The vertical singlet–triplet gap of 2-chloropyrrole, by partitioning

2-Chloropyrrole, C₄H₄ClN, is the planar ring NH–C(Cl)–CH–CH–CH, numbered 1 to 5 in that order, with Cl6 on C2. The ring atoms lie on a circle in the yz plane, with z pointing from its centre to N1 and numbers increasing from +z towards +y, and outside bonds are radial. It has N1–C2 = 1.36, C2–C3 = 1.39, C3–C4 = 1.43, C4–C5 = 1.39, C5–N1 = 1.37, C2–Cl6 = 1.72, N–H = 1.01 and C–H = 1.09 Å. Ĥ is the Coulomb Hamiltonian of 8 π electrons (44 more are frozen) in 6 orbitals: π₁² π₂² π₃² π₄² of Hartree–Fock (RHF) in cc-pVDZ, and the 2 virtual π combinations closest to the STO-3G space. Its rounded integrals define a finite-basis problem, not the continuum one. Energies are in mEh, with totals counted from E(RHF) = −667.742 Eh. The Fock levels are π₁ −598 (42% on N1), π₂ −484 (80% on Cl6), π₃ −358 (35% on C4), π₄ −296 (34% on C5), π₅ 273 (32% on C2) and π₆ 352 (39% on C4). Percentages are uncertified weights of orbitals on atoms and, below, of vectors in excitations i → a of the RHF determinant (only the largest are listed). The active orbitals are then relaxed to minimize the mean energy of the two states below (CASSCF), and keep their names.

Bound G = E(triplet) − E(singlet) between the lowest states of each spin in these orbitals (labels in Cs), from growing sets of perturbatively selected configurations. Bounds are rounded outwards. Widths are taken from the printed bounds; other table entries, intermediate steps and diagnostics use unrounded values.

As an exception, the bounds on G come from the printed bounds on the two energies. The Ritz bound U is rounded up.

Each set starts from the heaviest configuration in its spin's lowest state, as found by an untimed diagonalization. The kept configurations give a Ritz bound U, with residual r. Replacing Ĥ's block among the others by anything smaller gives a lower bound, as a small Schur complement. Two choices are a flat floor q, and a scaled diagonal U + κ(D − U), with D each configuration's mean energy. The best q and κ are found from that whole block, and proved by Cholesky factorizations. For small r, the scaled bound is usually about U − e₂/κ, where e₂ = Σr²/(D − U) is the second-order correction.

The singlet (105 ¹A′ states) starts from RHF's occupations. Its largest second-order terms are 11.1 (π₃ π₄ → π₅ π₆), 10.3 (π₄² → π₅²) and 6.02 (π₃² → π₆²). With a residual norm of 190.77 and q = 199, the flat bound is 100.55 − √(98.45² + 190.77²) ≈ −114.2.
kept | ms | U | ‖r‖ | q | flat bound | e₂ | κ | scaled bound | state that limits κ
1 | 9 | 2.1 | 191 | 199 | −114.2 | 49.3 | 0.39 | −92.1 | 29% π₃ → π₅
4 | 8 | −20.3 | 152 | 253 | −89.5 | 26.2 | 0.52 | −66.8 | 29% π₃ → π₅
7 | 8 | −31.5 | 124 | 260 | −79.9 | 16.2 | 0.59 | −58.6 | 26% π₄ → π₅
15 | 8 | −43.9 | 67.6 | 264 | −59.4 | 4.01 | 0.62 | −50.6 | 23% π₄ → π₅
29 | 8 | −47.2 | 35.5 | 275 | −51.7 | 0.879 | 0.64 | −48.7 | 25% π₁ → π₆
48 | 10 | −48.09 | 14.7 | 382 | −48.64 | 0.129 | 0.70 | −48.29 | 22% π₁ → π₆
With 29 kept, the scaled bound is 0.47 under the uncertified −48.235, and the flat one 3.5. Plain U − e₂ is no bound: with 1 kept it gives −47.2, above that −48.235.

The triplet (105 ³A′ states) starts from π₄ → π₅. Left outside is a state that is 50% π₃ → π₅, too low for a useful κ. With a residual norm of 162.35 and q = 160, the flat bound is 164.52 − √(4.52² + 162.35²) ≈ 2.1.
kept | ms | U | ‖r‖ | q | flat bound | e₂ | κ | scaled bound | state that limits κ
1 | 3 | 169.1 | 162 | 160 | 2.1 | – | – | – | 50% π₃ → π₅
3 | 5 | 153.0 | 157 | 160 | −2.4 | 42.1 | 0.05 | 10.0 | 50% π₃ → π₅
7 | 7 | 126.8 | 104 | 161 | 22.4 | 14.9 | 0.18 | 58.5 | 46% π₃ → π₅
15 | 8 | 116.6 | 76.2 | 166 | 43.7 | 6.82 | 0.25 | 88.0 | 52% π₃ → π₅
30 | 8 | 111.9 | 53.9 | 223 | 81.2 | 2.53 | 0.60 | 107.4 | 76% π₃ → π₅
48 | 11 | 109.8 | 28.7 | 226 | 94.7 | 0.694 | 0.64 | 108.6 | 75% π₃ → π₅
With 30 kept, the scaled bound is 1.6 under the uncertified 109.022, and the flat one 28. Plain U − e₂ is no bound: with 3 kept it gives 110.9, above that 109.022. Ignoring the signs outside the kept 30, as Gershgorin's discs do, would cut κ from 0.60 to 0.07.

Row by row, with the better lower bound, G lies in [0.0, 261.2], [30.3, 219.8], [90.0, 185.4], [131.9, 167.2], [154.6, 160.6] and [156.69, 158.09]. The last is [4.263, 4.302] eV, with a width of 0.89% of the uncertified |G| = 157.3 mEh. In this space the singlet is lower, as row 2 is the first to show.